Raising a lower bound a few operators at a time: 8 electrons in 6 orbitals of propadienone with its C2–C3 bond stretched to 1.75 Å, in a state of higher spin

Propadienone (C₃H₂O, SMILES C=C=C=O, with its heavy atoms numbered from the left), with its C2–C3 bond stretched from 1.27 to 1.75 Å. It lies in the xy plane. Bond lengths in Å: C3–O 1.17. We keep 8 electrons in 6 localized RHF/6-31G orbitals, and freeze the other 20. Filled in the mean field: 1 = sp(O), 2 = σ(C2–C3), 3 = πz(C3–O), 4 = π(C2–C3). Empty: 5 = πz*(C3–O), 6 = σ*(C2–C3).

Let a_p and b_p remove an up and a down electron from orbital p, and E_pq = a_p†a_q + b_p†b_q. Then H = Σ h_pq E_pq + ½ Σ (pq|rs) (E_pq E_rs − δ_qr E_ps) is defined by these rounded integrals, with h_pq = h_qp and (pq|rs) = (qp|rs) = (rs|pq). Any others are set to zero. That can drop small repulsion integrals, apart from their mean field, which we add to h. With that and the rounding, this H is only a model of the active space. Energies are in millihartree.
h11 = −3866, h22 = −3349, h33 = −3564, h44 = −2590, h55 = −3112, h66 = −2502, h12 = 21, h14 = −16, h16 = 39, h24 = 103, h26 = 142, h35 = 182, h46 = −230
(11|11) = 891, (11|22) = 245, (11|33) = 619, (11|44) = 210, (11|55) = 468, (11|66) = 213, (22|22) = 602, (22|33) = 326, (22|44) = 448, (22|55) = 443, (22|66) = 537, (33|33) = 615, (33|44) = 262, (33|55) = 521, (33|66) = 272, (44|44) = 467, (44|55) = 330, (44|66) = 464, (55|55) = 562, (55|66) = 363, (66|66) = 622
(13|13) = 75, (15|15) = 45, (23|23) = 13, (24|24) = 78, (25|25) = 46, (26|26) = 106, (35|35) = 152, (45|45) = 14, (46|46) = 53, (56|56) = 20
(11|16) = −44, (11|24) = −22, (11|26) = −35, (11|35) = −205, (11|46) = 34, (22|16) = 12, (22|24) = −19, (22|26) = −19, (22|35) = 98, (22|46) = 57, (33|16) = −21, (33|24) = −37, (33|26) = −57, (33|35) = −114, (33|46) = 49, (44|16) = 12, (44|24) = 33, (44|26) = 15, (44|35) = 57, (55|24) = −56, (55|26) = −86, (55|35) = 17, (55|46) = 69, (66|16) = 18, (66|26) = 66, (66|35) = 72
(13|15) = −55, (15|25) = −11, (16|35) = 15, (23|25) = 24, (23|45) = −10, (23|56) = −15, (24|26) = 50, (24|35) = −17, (24|46) = −31, (25|34) = −10, (25|36) = −14, (25|45) = −19, (25|56) = −28, (26|35) = −26, (26|46) = −39, (35|46) = 17, (45|56) = 13

Here we take a higher spin than the mean field has, and keep the same orbitals and geometry.

E₀ is the lowest energy of this finite-basis H for N↑ = 5 up and N↓ = 3 down electrons. Write u_p = a_p†a_p and d_p = b_p†b_p for the occupations. ⟨H⟩ is linear in the moments, the expectation values of normal-ordered products, which make up the reduced density matrices (RDMs). As H is real, we can take the state to be real, so that a product and its adjoint have the same moment. Minimizing ⟨H⟩ over all values of the moments that meet a chosen set of necessary conditions is a semidefinite program, and gives a lower bound (the variational 2-RDM method, or bootstrap).

The N-representability conditions that we impose are:
- Sum rules: ⟨(N↑ − 5)X⟩ = ⟨(N↓ − 3)X⟩ = 0, where X is 1, a_p†a_q or b_p†b_q.
- Box bounds: a product of occupations has a moment between 0 and 1, and any other moment is within ±0.5.
- ⟨A†A⟩ ≥ 0 for each single operator A that is a product of one or two creators or annihilators.
- The square O†O has ⟨O†O⟩ ≥ 0 for every real combination O of the operators in a chosen basis, so that their moment matrix ⟨A†B⟩ is positive semidefinite. It has a block for each way of changing N↑ and N↓: a†a (with b†b and 1), a†b, b†a, aa, ba, bb, a†a†, a†b†, b†b†, a, b, a† and b†. Complete blocks give the P (pair), Q (hole pair) and G (particle–hole) conditions.

This H is small enough to diagonalize, so we do that first. To make a trial state, we take the main kets of the exact lowest state, and optimize and round their amplitudes. This trial state, which we don't normalize, gives an upper bound. In its kets, pq creates the singlet pair a_p†b_q† + a_q†b_p†, pp creates a_p†b_p†, and a lone p creates a_p†.
ψ = 200|11 22 33 4 5⟩ + 35|11 26 33 4 5⟩ + 33|11 22 33 5 6⟩ + 25|11 22 55 3 4⟩ − 16|11 33 66 4 5⟩ − 15|11 33 44 2 5⟩ + 11|11 25 33 4 6⟩ − 9|11 33 44 5 6⟩ − 8|11 22 55 3 6⟩ − 7|22 33 44 1 5⟩ − 6|11 33 66 2 5⟩ − 5|11 24 33 5 6⟩ + 5|11 26 55 3 4⟩ + 4|16 22 33 4 5⟩ + 3|11 23 55 4 6⟩ − 3|16 22 55 3 4⟩
Its energy is U ≈ −15935.929, and its correlation energy, counted from the determinant of its most occupied natural orbitals, is 24. The orbitals hold 2.00, 1.94, 1.98, 0.98, 1.02 and 0.08 electrons. By the gap we mean U minus the lower bound, and by a gain or loss a rise or fall of the lower bound. We also solve with complete blocks beforehand, and use that bound and E₀ to judge our progress and decide when to stop.

We start from 37 operators, and add 67 by a quick search that, after each solve, takes the candidate with the highest estimated gain per operator. That gives this basis:
Block a†a: 1, u1, a1†a5, a1†a6, u2, a2†a4, a2†a5, a2†a6, a3†a5, u4, a4†a6, a5†a2, a5†a3, u5, a6†a2, u6, d1, b1†b5, b1†b6, d2, b2†b4, b2†b5, b2†b6, b3†b5, d4, b5†b3, d5, b6†b2, b6†b4, d6
Block a†b: all but a1†b3, a1†b4, a1†b6, a2†b3, a2†b5, a3†b1, a3†b2, a3†b4, a3†b6, a4†b1, a4†b3, a4†b5, a5†b1, a5†b4, a5†b6 and a6†b1
Block b†a: b2†a2, b2†a6, b3†a5, b4†a2, b4†a4, b5†a5, b6†a2, b6†a6
Block aa: a6a2
Block ba: b2a2, b6a2, b2a4, b6a4, b5a5, b2a6, b4a6, b6a6
Block bb: b6b2, b5b3, b6b3, b5b4
Block a†a†: a1†a6†, a2†a6†, a3†a5†, a4†a6†
Block a†b†: a1†b1†, a1†b3†, a2†b2†, a2†b4†, a2†b6†, a3†b1†, a3†b3†, a3†b5†, a4†b2†, a4†b4†, a5†b1†, a5†b3†, a5†b5†, a6†b2†, a6†b6†
Block b†b†: b1†b3†, b1†b5†, b2†b6†, b5†b6†
Block a: a2, a6
Block b: b2, b6
Block a†: a2†, a6†
Block b†: all but b3† and b5†
The bound is then −15947.54.

At each step we look for single operators or small groups that would rule out the current minimizer, and shortlist them, mainly by cheap estimates that use ψ. We try each candidate by solving again, and keep the one that raises the bound most per operator. Those that we show or work through are picked afterwards: the winner, and a sample that favours large gains and violations. Choices are made before rounding, and ties or very near ties are broken arbitrarily. Gains, losses and computed bounds follow from the rounded gaps, so a very small gain or loss shows as zero. Moments, matrix entries, weights and other diagnostics are each rounded from unrounded values, so they can disagree in the last digits, or show as zero when small. Numbers are computed in floating point unless they are called proved. Proved bounds are rounded outwards, and the windows between them come from the printed numbers, as do percentages. By the minimizer we mean the optimal moments, taken near their analytic centre if they aren't unique.

The dual solution is a certificate: it writes ⟨H⟩ as the bound plus nonnegative terms, such as weighted squares. A term's slack is its value in ψ, so the slacks add up to the gap and show where the bound, or ψ, falls short. In a tight certificate, an operator's square can therefore have a large weight only if the operator nearly annihilates ψ. A certificate's split into squares isn't unique, so squares that we quote in different places can come from different splits. If a square averages to −v at the minimizer, forcing it up to zero should raise the bound by about kv²/2, where k is its stiffness. A new operator often gains more than that, since it allows other squares too. One extra solve gives the stiffness of every square: 1/k = gᵀ(∇²Φ)⁻¹g, where g is the gradient of that average with respect to the independent moments, and Φ = −μ Σ log det is the interior-point solver's barrier, summed over the blocks and scalar inequalities, at the central path's point with μ = gap/200.

Step 1. The gap is 11.61. We try 30 candidates, and show 7.
Slack in each block or other part of the certificate, leaving out any that rounds to zero: single operators 0.4, a†a 6.1, a†b 1.3, b†a 1.2, ba 0.3, bb 0.3, a†b† 0.9, b†b† 0.3, b† 0.8.
Terms with most slack, taking at most one from each block: the square of a4†a6 − 0.99 a2†a6 − 0.97 a2†a4 + 1.11 + … with weight 109 has 3.1; the square of b2†a6 − 0.44 b2†a2 + 0.19 b3†a5 − 0.14 b6†a2 + … with weight 128 has 1.2.
The off-diagonal moments that lower the minimizer's energy most, relative to ψ, are ⟨a4†a6⟩ = −0.133 (−0.147 in ψ; coefficient −460 in ⟨H⟩, counting every term with this moment), ⟨b2†b6⟩ = 0.135 (0.149 in ψ; coefficient 284 in ⟨H⟩) and ⟨u5b2†b4⟩ = 0.093 (0.060 in ψ; coefficient −112 in ⟨H⟩).
add | lowest eigenvector of the enlarged matrix | eigenvalue −v | eigenvector's square in ψ | k | kv²/2 | gain
b1†b4 | 0.7 b1†b4 − 0.3 d5 − 0.3 d6 − 0.3 u6 + … | −0.072 | 0.0083 | 0.74 | <0.01 | 0.04
b4†b2 | 0.5 a2†a6 + 0.4 d2 − 0.3 d1 + 0.1 b4†b2 + … | −0.011 | 0.0055 | 900 | 0.05 | 2.68
b4†b6 | 0.6 b4†b6 + 0.6 b1†b6 + 0.3 a3†a5 + 0.3 b3†b5 + … | −0.044 | 0.0090 | 1.2 | <0.01 | 2.17
b3†a6, b5†a2, b5†a4 | b3†a6 − 0.1 b5†a4 + 0.08 b5†a2 | −0.0069 | 0.0051 | 2100 | 0.05 | 0.07
b4a4 | 0.7 b5a5 + 0.6 b4a4 + 0.3 b4a6 − 0.1 b2a6 + … | −0.012 | 0.011 | 1400 | 0.10 | 0.27
b4b3 | 0.6 b4b3 − 0.6 b6b3 + 0.5 b5b4 | −0.014 | 0.0035 | 1500 | 0.15 | 0.25
a2†a4† | 0.7 a2†a4† − 0.5 a4†a6† + 0.5 a2†a6† | −0.0052 | 0 | 13000 | 0.18 | 0.37
We keep b4†b2, which moves an electron from σ(C2–C3) to π(C2–C3).

Step 2. The gap is 8.93. We try 30 candidates, and show 8.
(a) The minimizer has ⟨b3†b6†b5b4⟩ = 0.0188 (0.000 in ψ; coefficient −34 in ⟨H⟩), ⟨d2d3⟩ = 0.92, ⟨d3d6⟩ = 0.035, ⟨d4d5⟩ = 0.010, ⟨d3b2†b6⟩ = 0.134 and ⟨b2†b3†b5b4⟩ = −0.006. For O = b5b4 − 0.8 b6b3 − 0.1 b3b2,
⟨O†O⟩ = ⟨d4d5⟩ + 0.64⟨d3d6⟩ + 0.01⟨d2d3⟩ − 1.6⟨b3†b6†b5b4⟩ − 0.2⟨b2†b3†b5b4⟩ − 0.16⟨d3b2†b6⟩ = 0.0100 + 0.0224 + 0.0092 − 0.0301 + 0.0012 − 0.0214 = −0.0087, against 0.0081 in ψ.
Adding b3b2 would give the enlarged matrix the lowest eigenvalue −0.0052, whose eigenvector's square has stiffness 7800, which suggests a gain of 0.11. It gains 0.10.
(b) The minimizer has ⟨a4†b4†b5a5⟩ = −0.04 (0.00 in ψ; coefficient 28 in ⟨H⟩) and ⟨d4⟩ = 0.023 (0.009 in ψ). For A = a4†b4†, B = a5†b5† and C = a6†b4†,
⟨A†A⟩ = 1 − ⟨u4⟩ − ⟨d4⟩ + ⟨u4d4⟩ = 0.034
⟨A†B⟩ = ⟨a4†b4†b5a5⟩ = −0.039, ⟨B†B⟩ = 1 − ⟨u5⟩ − ⟨d5⟩ + ⟨u5d5⟩ = 0.053
⟨A†C⟩ = −⟨a4†a6⟩ + ⟨d4a4†a6⟩ = 0.143, ⟨B†C⟩ = ⟨a5†b5†b4a6⟩ = −0.006, ⟨C†C⟩ = 1 − ⟨u6⟩ − ⟨d4⟩ + ⟨u6d4⟩ = 0.86
So O = A + 0.6B − 0.2C has ⟨O†O⟩ = −0.015, against 0.0052 in ψ.
Adding a6†b4† would give eigenvalue −0.020 and stiffness 130, so we expect 0.03. It gains 0.99.
(c) The minimizer has ⟨d1d6⟩ = 0.028 (0.035 in ψ) and ⟨b1†b2⟩ = −0.013 (−0.005 in ψ; coefficient 42 in ⟨H⟩). For A = b1†b6† and B = b2†b6†,
⟨A†A⟩ = 1 − ⟨d1⟩ − ⟨d6⟩ + ⟨d1d6⟩ = 0
⟨A†B⟩ = −⟨b1†b2⟩ + ⟨d6b1†b2⟩ = 0.0058, ⟨B†B⟩ = 1 − ⟨d2⟩ − ⟨d6⟩ + ⟨d2d6⟩ = 0.013
So O = A − 0.4B has ⟨O†O⟩ = −0.0026, against 0.00087 in ψ.
Adding b1†b6† would give eigenvalue −0.0022 and stiffness 9000, so we expect 0.02. It gains 0.08.
Gains from other candidates: b1†b4 → 0.05; b4†b6 → 0.85; b4a4 → 0.57; a1†a4† → 0.10; a3†a6† and a5†a6† → 0.39.
We keep a6†b4†, which puts a pair into π(C2–C3) and σ*(C2–C3). The new certificate has a6†b4† in the square of a6†b2† − 0.33 a4†b4† + 0.31 a2†b6† + 0.15 a6†b4† + …, with weight 137.

Step 3. The gap is 7.94. We try 30 candidates, and show 10.
Slack by part: single operators 0.2, a†a 4.3, a†b 1.0, b†a 0.5, ba 0.3, bb 0.2, a†b† 0.5, b†b† 0.3, b† 0.6.
Terms with most slack: the square of a4†a6 − 0.95 a2†a4 − 0.93 a2†a6 + 0.65 u2 + … with weight 103 has 2.0; the square of b1† − 0.09 b2† + 0.07 b4† + … with weight 221 has 0.6.
Off the diagonal, the energy is lowered most by ⟨u1b3†b5⟩ = 0.133 (0.126 in ψ; coefficient −410 in ⟨H⟩), ⟨d1b3†b5⟩ = 0.135 (0.126 in ψ; coefficient −300 in ⟨H⟩), ⟨b2†b6⟩ = 0.140 (0.149 in ψ; coefficient 284 in ⟨H⟩) and ⟨a5†b2†b5a6⟩ = 0.09 (0.05 in ψ; coefficient −56 in ⟨H⟩).
The minimizer has ⟨d2b4†b6⟩ = −0.0056 (0.001 in ψ; coefficient 14 in ⟨H⟩), ⟨d2d4⟩ = 0.008 and ⟨d2d6⟩ = 0. For O = b6b2 + 0.5 b4b2,
⟨O†O⟩ = ⟨d2d6⟩ + 0.25⟨d2d4⟩ + ⟨d2b4†b6⟩ = 0.0000 + 0.0020 − 0.0056 = −0.0036, against 0.0015 in ψ.
Adding b4b2 would give eigenvalue −0.0030 and stiffness 7900, so we expect 0.04. It gains 0.13.
Other candidates:
add | eigenvector | −v | in ψ | k | kv²/2 | gain
b1†b4 | 0.7 b1†b4 − 0.3 d5 − 0.3 d6 − 0.2 u6 + … | −0.065 | 0.0066 | 0.52 | <0.01 | 0.10
b4†b6 | 0.7 b4†b6 + 0.6 b1†b6 + 0.3 b3†b5 + 0.2 a3†a5 + … | −0.039 | 0.0052 | 0.65 | <0.01 | 0.84
b2†a4 | 0.7 b3†a5 − 0.6 b2†a2 + 0.4 b2†a4 − 0.1 b6†a6 + … | −0.0043 | 0.0062 | 2400 | 0.02 | 0.05
b4a4 | 0.6 b5a5 + 0.4 b4a4 + 0.4 b4a6 + 0.4 b6a6 + … | −0.0037 | 0.0079 | 5700 | 0.04 | 0.14
b2b1 | b6b2 + 0.04 b2b1 + … | −0.0015 | 0.00074 | 27000 | 0.03 | 0.06
b3b2 | 0.8 b5b4 − 0.6 b6b3 − 0.1 b3b2 | −0.0079 | 0.0047 | 6300 | 0.20 | 0.15
b6b4 | 0.8 b6b2 + 0.5 b6b4 + … | −0.0030 | 0.00041 | 10000 | 0.05 | 0.19
a2†a4† | 0.7 a2†a4† + 0.5 a2†a6† − 0.5 a4†a6† | −0.0039 | 0 | 16000 | 0.12 | 0.26
a1†b5† | 0.7 a1†b3† − 0.6 a1†b5† − 0.4 a5†b1† + 0.2 a3†b1† | −0.0016 | <0.00001 | 39000 | 0.05 | 0.17
We keep b4†b6, which moves an electron from σ*(C2–C3) to π(C2–C3). The operator b4†b6 − 2.1 d4 takes an electron from the combination of orbitals φ6 − 2.1φ4 (where φ_p is orbital p), which holds only 0.001 down electrons. So its square averages to only 0.0043 in ψ, against 0.035 for b4†b6 alone. The new certificate has b4†b6 in the square of a4†a6 + 0.75 u2 − 0.7 b2†b6 + 0.47 b4†b6 + …, with weight 100.

Step 4. The gap is 7.10. We try 30 candidates, and show 7.
The minimizer has ⟨u6⟩ = 0.10 (0.05 in ψ). For A = a2†a4† and B = a2†a6†,
⟨A†A⟩ = 1 − ⟨u2⟩ − ⟨u4⟩ + ⟨u2u4⟩ = 0
⟨A†B⟩ = −⟨a4†a6⟩ + ⟨u2a4†a6⟩ = −0.0024, ⟨B†B⟩ = 1 − ⟨u2⟩ − ⟨u6⟩ + ⟨u2u6⟩ = 0
So O = A + B has ⟨O†O⟩ = −0.0048, against 0 in ψ.
Adding a2†a4† would give eigenvalue −0.0031 and stiffness 16000, so we expect 0.08. It gains 0.21.
Other candidates:
add | eigenvector | −v | in ψ | k | kv²/2 | gain
a6†a4 | 0.6 b3†b5 + 0.4 a3†a5 − 0.3 u4 + 0.2 a6†a4 + … | −0.0094 | 0.0032 | 3700 | 0.16 | 0.71
b1†b4 | 0.8 b1†b4 − 0.5 d5 − 0.3 u6 + 0.1 d2 + … | −0.056 | 0.0051 | 0.40 | <0.01 | 0.05
b4†b5 | 0.8 b1†b5 + 0.6 b4†b5 − 0.2 a5†a2 − 0.04 a2†a5 + … | −0.038 | 0.0082 | 0.50 | <0.01 | 0.00
b4a4 | 0.6 b5a5 + 0.6 b4a4 + 0.4 b4a6 + 0.3 b6a6 + … | −0.0067 | 0.0082 | 3700 | 0.08 | 0.28
b6b1 | b6b2 + 0.2 b6b1 + … | −0.0017 | 0.0011 | 12000 | 0.02 | 0.10
a1†a2† | 0.7 a1†a2† + 0.5 a2†a6† − 0.5 a1†a6† | −0.0010 | 0 | 28000 | 0.01 | 0.04
We keep a6†a4, which moves an electron from π(C2–C3) to σ*(C2–C3).

Step 5. The gap is 6.39. We try 29 candidates, and show 9.
(a) The minimizer has ⟨d6b1†b2⟩ = −0.0078 (−0.003 in ψ; coefficient 0 in ⟨H⟩), ⟨d1d6⟩ = 0.030 and ⟨d2d6⟩ = 0. For O = b6b2 + 0.2 b6b1,
⟨O†O⟩ = ⟨d2d6⟩ + 0.04⟨d1d6⟩ + 0.4⟨d6b1†b2⟩ = 0.00000 + 0.00120 − 0.00312 = −0.00192, against 0.00083 in ψ.
Adding b6b1 would give eigenvalue −0.0019 and stiffness 13000, so we expect 0.02. It gains 0.11.
(b) The minimizer has ⟨a2†b3†b5a4⟩ = 0.062 (0.01 in ψ; coefficient −34 in ⟨H⟩), ⟨u2⟩ = 0.979, ⟨d5⟩ = 0.028, ⟨u2u4⟩ = 0.950 and ⟨d3d5⟩ = 0.002. For O = a4†a2 − b3†b5,
⟨O†O⟩ = [⟨u2⟩ − ⟨u2u4⟩] + [⟨d5⟩ − ⟨d3d5⟩] − 2⟨a2†b3†b5a4⟩ = 0.029 + 0.026 − 0.124 = −0.069, against 0.033 in ψ.
Adding a4†a2 would give eigenvalue −0.048 and stiffness 340, so we expect 0.39. It gains 0.71.
(c) The minimizer has ⟨d5b1†b4⟩ = 0.046 (0.00 in ψ; coefficient 0 in ⟨H⟩), ⟨d4⟩ = 0.019 and ⟨d1d4⟩ = 0.013. For O = b1†b4 − 0.8 d5,
⟨O†O⟩ = [⟨d4⟩ − ⟨d1d4⟩] + 0.64⟨d5⟩ − 1.6⟨d5b1†b4⟩ = 0.006 + 0.018 − 0.074 = −0.050, against 0.014 in ψ.
Adding b1†b4 would give eigenvalue −0.058 and stiffness 0.37, so we expect less than 0.01. It gains 0.06.
Gains from other candidates: a2†b5 and a4†b3 → 0.87; b1†a2 → 0.12; b4a4 → 0.14; b1a6 → 0.00; a2†a4† → 0.52; a4†a5† and a5†a6† → 0.07.
We keep a4†a2, which moves an electron from σ(C2–C3) to π(C2–C3). The new certificate has a4†a2 in the square of a2†a6 + 0.59 b2†b6 + 0.48 a4†a2 − 1.32 + …, with weight 85.

Step 6. The gap is 5.68. We try 30 candidates.
Slack by part: single operators 0.1, a†a 2.6, a†b 0.8, b†a 0.6, ba 0.3, bb 0.1, a†b† 0.4, b†b† 0.3, b† 0.5.
Terms with most slack: the square of u2 + 0.99 b3†b5 + 0.83 u4 − 2.57 + … with weight 173 has 1.1; the square of b2†a6 + 0.16 b3†a5 + 0.11 b5†a5 − 0.08 b6†a2 + … with weight 159 has 0.5.
Off the diagonal, the energy is lowered most by ⟨a4†a6⟩ = −0.140 (−0.147 in ψ; coefficient −460 in ⟨H⟩), ⟨u1b3†b5⟩ = 0.132 (0.126 in ψ; coefficient −410 in ⟨H⟩) and ⟨d1b3†b5⟩ = 0.134 (0.126 in ψ; coefficient −300 in ⟨H⟩).
As a check, we then solve for each operator not yet in block a†a, with these gains: a1†a2 → 0.01; a1†a3 → 0.00; a1†a4 → 0.00; a2†a1 → 0.00; a2†a3 → 0.02; a3†a1 → 0.00; a3†a2 → 0.00; u3 → 0.00; a3†a4 → 0.00; a3†a6 → 0.00; a4†a1 → 0.00; a4†a3 → 0.02; a4†a5 → 0.10; a5†a1 → 0.01; a5†a4 → 0.00; a5†a6 → 0.00; a6†a1 → 0.06; a6†a3 → 0.01; a6†a5 → 0.13; b1†b2 → 0.30; b1†b3 → 0.01; b1†b4 → 0.07; b2†b1 → 0.02; b2†b3 → 0.00; b3†b1 → 0.00; b3†b2 → 0.00; d3 → 0.00; b3†b4 → 0.00; b3†b6 → 0.07; b4†b1 → 0.11; b4†b3 → 0.00; b4†b5 → 0.00; b5†b1 → 0.00; b5†b2 → 0.00; b5†b4 → 0.08; b5†b6 → 0.00; b6†b1 → 0.42; b6†b3 → 0.13; b6†b5 → 0.08.
The best of these is also the best of our candidates. We keep b6†b1, which moves an electron from sp(O) to σ*(C2–C3).

Step 7. The gap is 5.26. We try 34 candidates, and show 14.
(a) The minimizer has ⟨u1u6⟩ = 0.082 (0.048 in ψ), ⟨a1†b2†b1a6⟩ = 0.009 (0.000 in ψ; coefficient 0 in ⟨H⟩), ⟨u6⟩ = 0.083, ⟨d2⟩ = 0.950 and ⟨d1d2⟩ = 0.950. For O = b1†b2 − 0.9 a1†a6,
⟨O†O⟩ = [⟨d2⟩ − ⟨d1d2⟩] + 0.81[⟨u6⟩ − ⟨u1u6⟩] − 1.8⟨a1†b2†b1a6⟩ = 0.0000 + 0.0008 − 0.0162 = −0.0154, against 0.0021 in ψ.
Adding b1†b2 would give eigenvalue −0.016 and stiffness 0.66, so we expect less than 0.01. It gains 0.29.
(b) The minimizer has ⟨d5b1†b6⟩ = −0.009 (−0.002 in ψ; coefficient 0 in ⟨H⟩) and ⟨d1d5⟩ = 0.026 (0.021 in ψ). For A = b1†b5, B = b6†b5 and C = a2†a5,
⟨A†A⟩ = ⟨d5⟩ − ⟨d1d5⟩ = 0.0020
⟨A†B⟩ = −⟨d5b1†b6⟩ = 0.0085, ⟨B†B⟩ = ⟨d5⟩ − ⟨d5d6⟩ = 0.027
⟨A†C⟩ = ⟨a2†b5†b1a5⟩ = −0.0032, ⟨B†C⟩ = ⟨a2†b5†b6a5⟩ = 0.007, ⟨C†C⟩ = ⟨u5⟩ − ⟨u2u5⟩ = 0.020
So O = A − 0.4B + 0.3C has ⟨O†O⟩ = −0.0023, against 0.0027 in ψ.
Adding b6†b5 would give eigenvalue −0.0029 and stiffness 4800, so we expect 0.02. It gains 0.06.
(c) The minimizer has ⟨d2b1†b6⟩ = 0.032 (0.016 in ψ; coefficient 24 in ⟨H⟩) and ⟨d2d6⟩ = 0 (0.0006 in ψ). For O = b6b2 + 0.03 b2b1,
⟨O†O⟩ = ⟨d2d6⟩ + 0.0009⟨d1d2⟩ − 0.06⟨d2b1†b6⟩ = 0.00000 + 0.00086 − 0.00192 = −0.00106, against 0.00044 in ψ.
Adding b2b1 would give eigenvalue −0.0011 and stiffness 78000, so we expect 0.05. It gains 0.10.
Gains from other candidates: b1†b4 → 0.03; b4†b5 → 0.00; a2†b5 → 0.18; a2†b5, a4†b5 and a5†b4 → 0.80; b1†a1 → 0.16; b4a2 → 0.12; b1a6 → 0.00; b6b1 → 0.09; a3†a6† and a5†a6† → 0.02; a2†b3† → 0.01; b1†b6† → 0.07.
We keep b1†b2, which moves an electron from σ(C2–C3) to sp(O). Since b1†b2 puts an electron into the nearly full sp(O), it nearly annihilates ψ, and its square averages to only 0.0017 there. The new certificate has b1†b2 in the square of b1†b2 + 0.68 b1†b6 + 0.4 d1 − 0.33 a1†a6 + …, with weight 44, and its cross terms with b1†b2 supply −60 of the coefficient −70 of ⟨d1b2†b6⟩ in ⟨H⟩.

Step 8. The gap is 4.97. We try 30 candidates, and show 10.
(a) The minimizer has ⟨b1†b4⟩ = 0.061 (0.032 in ψ; coefficient −32 in ⟨H⟩), ⟨u1⟩ = 0.998, ⟨d1⟩ = 0.996, ⟨d4⟩ = 0.021, ⟨u1d1⟩ = 0.994, ⟨u1d4⟩ = 0.021 and ⟨u1b1†b4⟩ = 0.048. For O = a1†b1† + 0.9 a1†b4†,
⟨O†O⟩ = [1 − ⟨u1⟩ − ⟨d1⟩ + ⟨u1d1⟩] + 0.81[1 − ⟨u1⟩ − ⟨d4⟩ + ⟨u1d4⟩] + 1.8[⟨u1b1†b4⟩ − ⟨b1†b4⟩] = 0.000 + 0.002 − 0.023 = −0.021, against 0.0005 in ψ.
Adding a1†b4† would give eigenvalue −0.013 and stiffness 0.26, so we expect less than 0.01. It gains 0.00.
(b) The minimizer has ⟨d5b1†b4⟩ = 0.051 (0.00 in ψ; coefficient 0 in ⟨H⟩), ⟨d5⟩ = 0.03 and ⟨d1d4⟩ = 0.018. For O = b1†b4 − 0.8 d5,
⟨O†O⟩ = [⟨d4⟩ − ⟨d1d4⟩] + 0.64⟨d5⟩ − 1.6⟨d5b1†b4⟩ = 0.003 + 0.019 − 0.082 = −0.060, against 0.014 in ψ.
Adding b1†b4 would give eigenvalue −0.065 and stiffness 0.48, so we expect less than 0.01. It gains 0.55.
Gains from other candidates: b4†b5 → 0.01; a1†b4 → 0.01; b1†a2 → 0.06; b4a2 → 0.14; a3†a6†, a4†a5† and a5†a6† → 0.09; a4†b1† → 0.01; b1†b2†, b2†b4† and b4†b6† → 0.16; b1†b6† and b4†b6† → 0.58.
We keep b1†b4, which moves an electron from π(C2–C3) to sp(O). Since b1†b4 puts an electron into the nearly full sp(O), it nearly annihilates ψ, and its square averages to only 0.0011 there. The new certificate has b1†b4 in the square of b1†b4 + 0.25 b1†b2 + 0.22 b1†b6 − 0.2 + …, with weight 120, and its cross terms with b1†b4 supply 61 of the coefficient 206 of ⟨b2†b4⟩ in ⟨H⟩.

Step 9. The gap is 4.42. We try 31 candidates, and show 6.
add | eigenvector | −v | in ψ | k | kv²/2 | gain
a6†a5 | b2†b5 + 0.1 a2†a5 − 0.08 a6†a5 + 0.04 a1†a5 + … | −0.0039 | 0.0025 | 14000 | 0.11 | 0.18
a2†b5, a5†b4 | 0.8 a2†b5 + 0.6 a5†b4 − 0.1 a1†b5 − 0.06 a6†b5 + … | −0.013 | 0.0001 | 4.2 | <0.01 | 0.43
a3†b4 | 0.9 a3†b4 + 0.3 a5†b2 + 0.3 a1†b5 − 0.2 a6†b5 + … | −0.0025 | 0.00005 | 0.77 | <0.01 | 0.01
a4†b5 | 0.9 a4†b5 + 0.5 a1†b5 − 0.06 a6†b5 − 0.06 a6†b3 + … | −0.0046 | 0.00058 | 0.30 | <0.01 | 0.25
a6†b5† | a1†b3† + 0.03 a6†b5† | −0.00063 | 0.00014 | 320000 | 0.06 | 0.10
b4†b5† | 0.8 b1†b5† − 0.7 b1†b3† + 0.05 b4†b5† + … | −0.0021 | 0.00072 | 47000 | 0.10 | 0.20
We keep a4†b5, which moves an electron from πz*(C3–O) to π(C2–C3) and flips its spin. To see why a4†b5 and a6†b3 go together, note that a4†b5|11 22 55 3 6⟩ = −a6†b3|11 22 33 4 5⟩. These kets have amplitudes −8 and 200 in ψ, so they cancel in a4†b5 − 0.04 a6†b3. Its square averages to 0.000055 in ψ, against 0.0014 for a4†b5 alone. The new certificate has a4†b5 in the square of a4†b5 − 0.12 a6†b5 − 0.04 a5†b2 − 0.03 a6†b3, with weight 154, and its cross terms with a4†b5 supply 10 of the coefficient 34 of ⟨a4†b3†b5a6⟩ in ⟨H⟩.

Step 10. The gap is 4.17. We try 31 candidates, and show 9.
Slack by part: single operators 0.07, a†a 2.22, a†b 0.70, b†a 0.43, ba 0.26, a†b† 0.38, b†b† 0.11.
Terms with most slack: the square of b3†b5 + 0.94 u2 + 0.88 d6 − 2.6 + … with weight 157 has 0.8; the square of b2†a6 + 0.16 b3†a5 + 0.11 b5†a5 − 0.08 b6†a2 + … with weight 159 has 0.43; the square of a3†b5 + 0.8 a5†b5 − 0.24 a5†b3 + 0.12 a6†b2 + … with weight 186 has 0.39.
(a) The minimizer has ⟨u2d5⟩ = 0.027 (0.019 in ψ) and ⟨a2†b3†b5a6⟩ = 0.059 (0.036 in ψ; coefficient −52 in ⟨H⟩). For A = a2†b5 and B = a6†b3,
⟨A†A⟩ = ⟨d5⟩ − ⟨u2d5⟩ = 0
⟨A†B⟩ = −⟨a2†b3†b5a6⟩ = −0.059, ⟨B†B⟩ = ⟨d3⟩ − ⟨u6d3⟩ = 0.90
So O = A + 0.07B has ⟨O†O⟩ = −0.0039, against 0.0010 in ψ.
Adding a2†b5 would give eigenvalue −0.0054 and stiffness 0.40, so we expect less than 0.01. It gains 0.38.
(b) The minimizer has ⟨u5d3⟩ = 0.951 (0.979 in ψ) and ⟨a5†b3†b6a6⟩ = −0.04 (0.00 in ψ; coefficient 0 in ⟨H⟩). For A = a5†b3†, B = a4†b6† and C = a6†b6†,
⟨A†A⟩ = 1 − ⟨u5⟩ − ⟨d3⟩ + ⟨u5d3⟩ = 0.003
⟨A†B⟩ = ⟨a4†b6†b3a5⟩ = 0, ⟨B†B⟩ = 1 − ⟨u4⟩ − ⟨d6⟩ + ⟨u4d6⟩ = 0.027
⟨A†C⟩ = ⟨a5†b3†b6a6⟩ = −0.040, ⟨B†C⟩ = −⟨a4†a6⟩ + ⟨d6a4†a6⟩ = 0.148, ⟨C†C⟩ = 1 − ⟨u6⟩ − ⟨d6⟩ + ⟨u6d6⟩ = 0.90
So O = A − 0.9B + 0.2C has ⟨O†O⟩ = −0.0084, against 0.0038 in ψ.
Adding a4†b6† would give eigenvalue −0.0087 and stiffness 0.29, so we expect less than 0.01. It gains 0.06.
(c) The minimizer has ⟨d1b3†b5⟩ = 0.135 (0.126 in ψ; coefficient −300 in ⟨H⟩) and ⟨d1d3⟩ = 0.970 (0.981 in ψ). For A = b1†b5†, B = b1†b3† and C = b4†b5†,
⟨A†A⟩ = 1 − ⟨d1⟩ − ⟨d5⟩ + ⟨d1d5⟩ = 0.0033
⟨A†B⟩ = −⟨b3†b5⟩ + ⟨d1b3†b5⟩ = 0.0023, ⟨B†B⟩ = 1 − ⟨d1⟩ − ⟨d3⟩ + ⟨d1d3⟩ = 0.0018
⟨A†C⟩ = −⟨b1†b4⟩ + ⟨d5b1†b4⟩ = −0.051, ⟨B†C⟩ = ⟨b1†b3†b5b4⟩ = 0.018, ⟨C†C⟩ = 1 − ⟨d4⟩ − ⟨d5⟩ + ⟨d4d5⟩ = 0.96
So O = A − 0.9B + 0.1C has ⟨O†O⟩ = −0.0032, against 0.0045 in ψ.
Adding b4†b5† would give eigenvalue −0.0023 and stiffness 45000, so we expect 0.12. It gains 0.21.
Gains from other candidates: b4†b1 → 0.25; a2†b5 and a5†b4 → 0.60; a5†b6 → 0.24; b5†a3 → 0.09; b3a5 → 0.01; a6†b5† → 0.11.
We keep a2†b5, which moves an electron from πz*(C3–O) to σ(C2–C3) and flips its spin. Note that a2†b5|11 26 55 3 4⟩ = −a6†b3|11 22 33 4 5⟩ and a2†b5|11 23 55 4 6⟩ = −a6†b3|11 22 33 4 5⟩. In ψ, |11 26 55 3 4⟩, |11 23 55 4 6⟩ and |11 22 33 4 5⟩ have amplitudes 5, 3 and 200, so they cancel in a2†b5 + 0.04 a6†b3. Its square averages to 0.000055 in ψ, against 0.0014 for a2†b5 alone. The new certificate has a2†b5 in the square of a2†b5 + 0.08 a4†b5 + 0.08 a6†b5 + 0.04 a6†b3 + …, with weight 152, and its cross terms with a2†b5 supply −13 of the coefficient −52 of ⟨a2†b3†b5a6⟩ in ⟨H⟩.

Step 11. The gap is 3.79. We try 33 candidates, and show 12.
(a) The minimizer has ⟨a2†b4†b5a5⟩ = 0.009 (0.000 in ψ; coefficient −38 in ⟨H⟩), ⟨u5d4⟩ = 0.017 (0.009 in ψ), ⟨u2d5⟩ = 0.026 (0.019 in ψ), ⟨d4⟩ = 0.017 and ⟨d5⟩ = 0.029. For O = a5†b4 + 0.9 a2†b5,
⟨O†O⟩ = [⟨d4⟩ − ⟨u5d4⟩] + 0.81[⟨d5⟩ − ⟨u2d5⟩] − 1.8⟨a2†b4†b5a5⟩ = 0.0000 + 0.0024 − 0.0162 = −0.0138, against 0.0012 in ψ.
Adding a5†b4 would give eigenvalue −0.010 and stiffness 120, so we expect 0.01. It gains 0.22.
(b) The minimizer has ⟨u2u5⟩ = 0.961 (0.980 in ψ) and ⟨u1u5⟩ = 0.978 (0.997 in ψ). For A = a1†a5† and B = a2†a5†,
⟨A†A⟩ = 1 − ⟨u1⟩ − ⟨u5⟩ + ⟨u1u5⟩ = 0
⟨A†B⟩ = −⟨a1†a2⟩ + ⟨u5a1†a2⟩ = −0.0029, ⟨B†B⟩ = 1 − ⟨u2⟩ − ⟨u5⟩ + ⟨u2u5⟩ = 0
So O = A + B has ⟨O†O⟩ = −0.0058, against 0 in ψ.
Adding a1†a5† and a2†a5† would give eigenvalue −0.0029 and stiffness 8500, so we expect 0.04. They gain 0.03, though neither helps alone.
Gains from other candidates: b4†b1 → 0.24; a5†b6 → 0.25; b4a4 → 0.02; a3†a6† and a5†a6† → 0.15; a2†b3†, a5†b2† and a6†b5† → 0.80; a4†b6† → 0.07; a5†b2† → 0.00; a6†b5† → 0.12; b3†b4† → 0.15; b4†b5† → 0.20.
We keep a2†b3†, a5†b2† and a6†b5†. Note that a5†b2†|11 25 33 4 6⟩ = a6†b5†|11 22 33 4 5⟩. These kets have amplitudes 11 and 200 in ψ, so they cancel in a5†b2† − 0.055 a6†b5†. Its square averages to 0.00010 in ψ, against 0.0027 for a5†b2† alone. The new certificate has a6†b5† in the square of a5†b2† + 0.25 a2†b3† − 0.23 a1†b3† − 0.09 a6†b5†, with weight 190, and its cross terms with a6†b5† supply −34 of the coefficient −56 of ⟨a5†b2†b5a6⟩ in ⟨H⟩.

Step 12. The gap is 2.989. We try 30 candidates, and show 10.
add | eigenvector | −v | in ψ | k | kv²/2 | gain
a6†a1 | 0.5 b2†b6 + 0.5 u1 + 0.5 b2†b4 + 0.03 a6†a1 + … | −0.00074 | 0.00089 | 35000 | 0.010 | 0.074
b4†b1 | 0.6 d1 − 0.5 b3†b5 − 0.3 d4 + 0.05 b4†b1 + … | −0.0018 | 0.0019 | 47000 | 0.076 | 0.228
a3†b4 | 0.9 a3†b4 + 0.4 a5†b2 − 0.1 a2†b5 + 0.1 a1†b5 + … | −0.0041 | 0.00002 | 3.9 | <0.001 | 0.059
a5†b4 | 0.7 a5†b4 + 0.6 a2†b5 − 0.4 a4†b5 − 0.2 a6†b5 + … | −0.010 | 0.0001 | 680 | 0.034 | 0.192
b6†a4 | 0.9 b2†a6 + 0.3 b3†a5 + 0.1 b2†a2 + 0.03 b6†a4 + … | −0.00051 | 0.0010 | 160000 | 0.021 | 0.032
a3†a6†, a5†a6† | 0.7 a3†a6† + 0.7 a5†a6† | −0.0031 | 0 | 18000 | 0.086 | 0.095
a1†b5† | 0.7 a1†b5† − 0.6 a1†b3† − 0.4 a2†b3† − 0.2 a5†b2† + … | −0.0018 | 0.00024 | 0.41 | <0.001 | 0.173
a3†b2† | 0.8 a3†b2† + 0.4 a2†b3† − 0.3 a1†b3† + 0.2 a5†b2† + … | −0.0017 | 0.00039 | 28000 | 0.040 | 0.154
a4†b6† | 0.7 a4†b6† − 0.4 a5†b3† + 0.4 a5†b5† − 0.3 a2†b4† + … | −0.0076 | 0.00088 | 0.28 | <0.001 | 0.080
b4†b5† | 0.8 b1†b5† − 0.6 b1†b3† + 0.05 b4†b5† + … | −0.0021 | 0.00070 | 53000 | 0.12 | 0.172
We keep b4†b1, which moves an electron from sp(O) to π(C2–C3).

Step 13. The gap is 2.761. We try 31 candidates, and show 8.
Slack by part: single operators 0.02, a†a 1.56, a†b 0.33, b†a 0.09, ba 0.25, a†b† 0.42, b†b† 0.09.
Terms with most slack: the square of b3†b5 + 0.98 u2 + 0.96 d6 − 2.44 + … with weight 133 has 0.6; the square of b6a6 + 0.75 b4a6 + 0.59 b6a4 + 0.45 b5a5 + … with weight 49 has 0.23.
(a) The minimizer has ⟨u6⟩ = 0.067 (0.048 in ψ). For A = a3†a6† and B = a5†a6†,
⟨A†A⟩ = 1 − ⟨u3⟩ − ⟨u6⟩ + ⟨u3u6⟩ = 0
⟨A†B⟩ = −⟨a3†a5⟩ + ⟨u6a3†a5⟩ = −0.0029, ⟨B†B⟩ = 1 − ⟨u5⟩ − ⟨u6⟩ + ⟨u5u6⟩ = 0
So O = A + B has ⟨O†O⟩ = −0.0058, against 0 in ψ.
Adding a3†a6† and a5†a6† would give eigenvalue −0.0029 and stiffness 18000, so we expect 0.076. They gain 0.084, though neither helps alone.
(b) The minimizer has ⟨a4†b6†b5a5⟩ = −0.007 (0.000 in ψ; coefficient 26 in ⟨H⟩) and ⟨u4d5⟩ = 0.025 (0.019 in ψ). For A = a5†b6 and B = a4†b5,
⟨A†A⟩ = ⟨d6⟩ − ⟨u5d6⟩ = 0
⟨A†B⟩ = −⟨a4†b6†b5a5⟩ = 0.0074, ⟨B†B⟩ = ⟨d5⟩ − ⟨u4d5⟩ = 0.002
So O = A − 0.9B has ⟨O†O⟩ = −0.012, against 0.0012 in ψ.
Adding a5†b6 would give eigenvalue −0.0074 and stiffness 28, so we expect 0.001. It gains 0.209.
(c) The minimizer has ⟨a2†b4†b5a5⟩ = 0.009 (0.000 in ψ; coefficient −38 in ⟨H⟩), ⟨u5d4⟩ = 0.016 (0.009 in ψ), ⟨d4⟩ = 0.017, ⟨d5⟩ = 0.027 and ⟨u2d5⟩ = 0.024. For O = a5†b4 + 0.9 a2†b5,
⟨O†O⟩ = [⟨d4⟩ − ⟨u5d4⟩] + 0.81[⟨d5⟩ − ⟨u2d5⟩] − 1.8⟨a2†b4†b5a5⟩ = 0.0010 + 0.0024 − 0.0162 = −0.0128, against 0.0012 in ψ.
Adding a5†b4 would give eigenvalue −0.011 and stiffness 760, so we expect 0.046. It gains 0.194.
Gains from other candidates: b6†b3 → 0.038; b4a2 → 0.087; a2†b1† → 0.089; a4†b6† → 0.087; b4†b5† → 0.041.
We keep a5†b6, which moves an electron from σ*(C2–C3) to πz*(C3–O) and flips its spin.

In tables, O combines the new operators, and perhaps some already in the basis, so that its square has a negative average at the minimizer.

Steps 14 to 16, showing only what we keep:
step | gap | add | O | ⟨O†O⟩ | in ψ | gain
14 | 2.552 | a5†b4 | a5†b4 + 0.8 a2†b5 | −0.0080 | 0.00092 | 0.235
15 | 2.317 | a1†b5†, a2†b5† | a2†b3† − 0.6 a1†b5† + 0.6 a2†b5† | −0.0042 | 0.0028 | 0.401
16 | 1.916 | a2†b3 | a2†b5 − 0.3 a2†b3 + 0.2 a6†b5 | −0.0012 | 0.00066 | 0.178

With 19 operators added, the bound is −15937.667 and the gap is 1.738. We stop here to keep the program small.

To judge what completing one block would gain, we can add up kv²/2 over the negative eigenvectors that it would have at the last minimizer:
block | lowest eigenvalue | Σ kv²/2 | gain
a†a | −0.0049 | <0.001 | 0.513
a†b | −0.0062 | <0.001 | 0.334
b†a | −0.0016 | <0.001 | 0.064
aa | 0.0094 | 0 | 0.000
ba | −0.0039 | <0.001 | 0.013
bb | −0.0014 | 0.009 | 0.023
a†a† | −0.0021 | <0.001 | 0.249
a†b† | −0.0047 | <0.001 | 0.458
b†b† | −0.0015 | 0.007 | 0.247
Completing every block, which gives all of P, Q and G, would leave a gap of 0.623. Adding the T1 and T2 conditions as well, ⟨O†O + OO†⟩ ≥ 0 for every cubic O, would leave 0.389.

The sum-of-squares certificate for the conditions that we chose, rounded to rational numbers and verified in exact arithmetic, proves E₀ ≥ −15937.667. These are some of its main squares:
weight | operator | slack
451 | a2†a6 + 0.25 b2†b6 + 0.23 d6 − 0.55 + … | 0.12
366 | a2†b2† + 0.22 a4†b4† + 0.19 a2†b4† + 0.11 a2†b6† + … | 0.04
279 | a6†b2† + 0.17 a6†b6† + 0.1 a4†b2† + 0.08 a6†b4† + … | 0.03
274 | a6†b5 − 0.13 a6†b3 − 0.1 a1†b5 − 0.06 a5†b4 + … | 0.11
242 | d1 + 0.65 d6 + 0.45 d2 − 0.81 + … | 0.11
172 | a6†b6 + 0.92 a1†b1 − 0.2 a6†b2 + 0.16 a6†b4 + … | 0.02
The operator a4†b4† + 1.3 a2†b4† puts an electron into the combination of orbitals φ4 + 1.3φ2, which already holds 1.00 up electrons. So its square averages to only 0.0066 in ψ, against 0.027 for a4†b4† alone.

With the trial state, we have proved −15937.667 ≤ E₀ ≤ −15935.929, a window of 1.738, or 7.2% of ψ's correlation energy. Our earlier diagonalization gave E₀ ≈ −15936.318, so the lower bound is off by 1.349 and the upper by 0.389.